The mixture A₄B₄C in a one-dimensional trap, with Gaussian forces

Four bosons A of mass 3, four bosons B of mass 6 and one particle C of mass 4 move in ℝ, each with p²/2m + ½mx² (ħ = ω = 1). A pair at distance r has V = exp(−r²/4) for AA, V = 0.5 exp(−r²/4) for AB, V = exp(−r²/4) for AC, V = 0.5 exp(−r²/4) for BB and V = 2 exp(−r²/4) for BC. E is the ground-state energy.

Bounds, including those on the pairs' levels, are rounded outwards (lower ones down, upper ones up). The gap and percentages come from the printed numbers.

The total mass is 12 + 24 + 4 = 40. Post's identity makes H − 1/2 a sum of pair terms ½wp² + ½kr² + V, with k = mm′/40 and w = (m + m′)²/(40mm′). Bazley's projection certifies their levels.
pair | number | k | w | √(wk) | first order | level ≥
AA | 6 | 9/40 | 1/10 | 0.1500 | 0.0750 + 0.9258 | 0.8927
AB | 16 | 9/20 | 9/80 | 0.2250 | 0.1125 + 0.4714 | 0.5800
AC | 4 | 3/10 | 49/480 | 0.1750 | 0.0875 + 0.9342 | 0.9683
BB | 6 | 9/10 | 1/10 | 0.3000 | 0.1500 + 0.4804 | 0.6290
BC | 4 | 3/5 | 5/48 | 0.2500 | 0.1250 + 1.9033 | 1.9148
So E ≥ 0.5 + 6 × 0.8927 + 16 × 0.5800 + 4 × 0.9683 + 6 × 0.6290 + 4 × 1.9148 = 30.4426.

The internal kinetic energy of A₄ and B₄ can be reshared, since any normalized mix of pᵢ − P/N, pⱼ − P′/N′ and two species' relative momentum is conjugate to r, with P and P′ their total momenta. A share s from N bosons of total mass M gives like pairs w = 4s/M, and n unlike pairs √w = Σ√(s(N − 1)²/Mn) + √((M + M′)²/40MM′n). A gives 0.336 (was 3/10) to AA, 0.627 (was 3/5) to AB and 0.037 (was 1/10) to AC; B gives 0.256 (was 3/10) to AB, 0.698 (was 3/5) to BB and 0.046 (was 1/10) to BC (0.64 s to optimize).
pair | w, rounded down | √(wk) | first order | level ≥
AA | 0.336 × 1/3 ≥ 0.11200 | 0.1587 | 0.0794 + 0.9220 | 0.8962
AB | [√(0.627 × 3/64) + √(0.256 × 3/128) + √(9/1280)]² ≥ 0.11072 | 0.2232 | 0.1116 + 0.4716 | 0.5793
AC | [√(0.037 × 3/16) + √(1/30)]² ≥ 0.070684 | 0.1456 | 0.0728 + 0.9443 | 0.9622
BB | 0.698 × 1/6 ≥ 0.11633 | 0.3236 | 0.1618 + 0.4789 | 0.6393
BC | [√(0.046 × 3/32) + √(49/960)]² ≥ 0.085026 | 0.22587 | 0.1129 + 1.9121 | 1.9085
Now E ≥ 0.5 + 6 × 0.8962 + 16 × 0.5793 + 4 × 0.9622 + 6 × 0.6393 + 4 × 1.9085 = 30.4646.

From above take exp(−½Σar²), with a = −0.011 for AA, 0.35 for AB, 0.077 for AC, 0.82 for BB and 0.095 for BC. A pair has ⟨r²⟩ = (1/2)R and ⟨exp(−r²/4)⟩ = (1 + R/4)^(−1/2), where R is its resistance in a network of conductances a. Modes within A have stiffness −4 × 0.011 + 4 × 0.35 + 1 × 0.077 = 1.433 and within B have stiffness 4 × 0.35 + 4 × 0.82 + 1 × 0.095 = 4.775. Energies are rounded up.
pair | R | (1/4)a(1/m + 1/m′) | (1/4)kR | ⟨V⟩ | all such pairs
AA | 2/1.433 ≈ 1.3957 | −0.00183 | 0.07851 | 0.86101 | 5.62614
AB | (3/4)/1.433 + (3/4)/4.775 + 1/5.7701 ≈ 0.85375 | 0.04375 | 0.09605 | 0.45391 | 9.49936
AC | (3/4)/1.433 + 1/0.66385 ≈ 2.02974 | 0.01123 | 0.15224 | 0.81449 | 3.91184
BB | 2/4.775 ≈ 0.41885 | 0.06834 | 0.09425 | 0.47572 | 3.82986
BC | (3/4)/4.775 + 1/0.67194 ≈ 1.6453 | 0.00990 | 0.24680 | 1.68352 | 7.76088
With the centre of mass, E ≤ 31.1281.

So 30.4646 ≤ E ≤ 31.1281. The gap 0.6635 is 2.6% of the trial state's Σ|⟨V⟩| = 25.3, and resharing closed 3% of Post's. Gaussians of the unrounded widths overshoot the reshared levels by totals of 0.3803 for AA, 0.0493 for AB, 0.0529 for AC, 0.0006 for BB and 0.1390 for BC, leaving 0.0414 for the trial state's extra kinetic energy and rounding.

Changing only AB gives:
V for AB | A's share to AB | Post | reshared | upper
−0.5 exp(−r²/4) | 0.758 | 15.378 | 15.456 | 16.316
0.25 exp(−r²/4) | 0.675 | 26.719 | 26.745 | 27.472
exp(−r²/4) | 0.443 | 37.701 | 37.767 | 38.280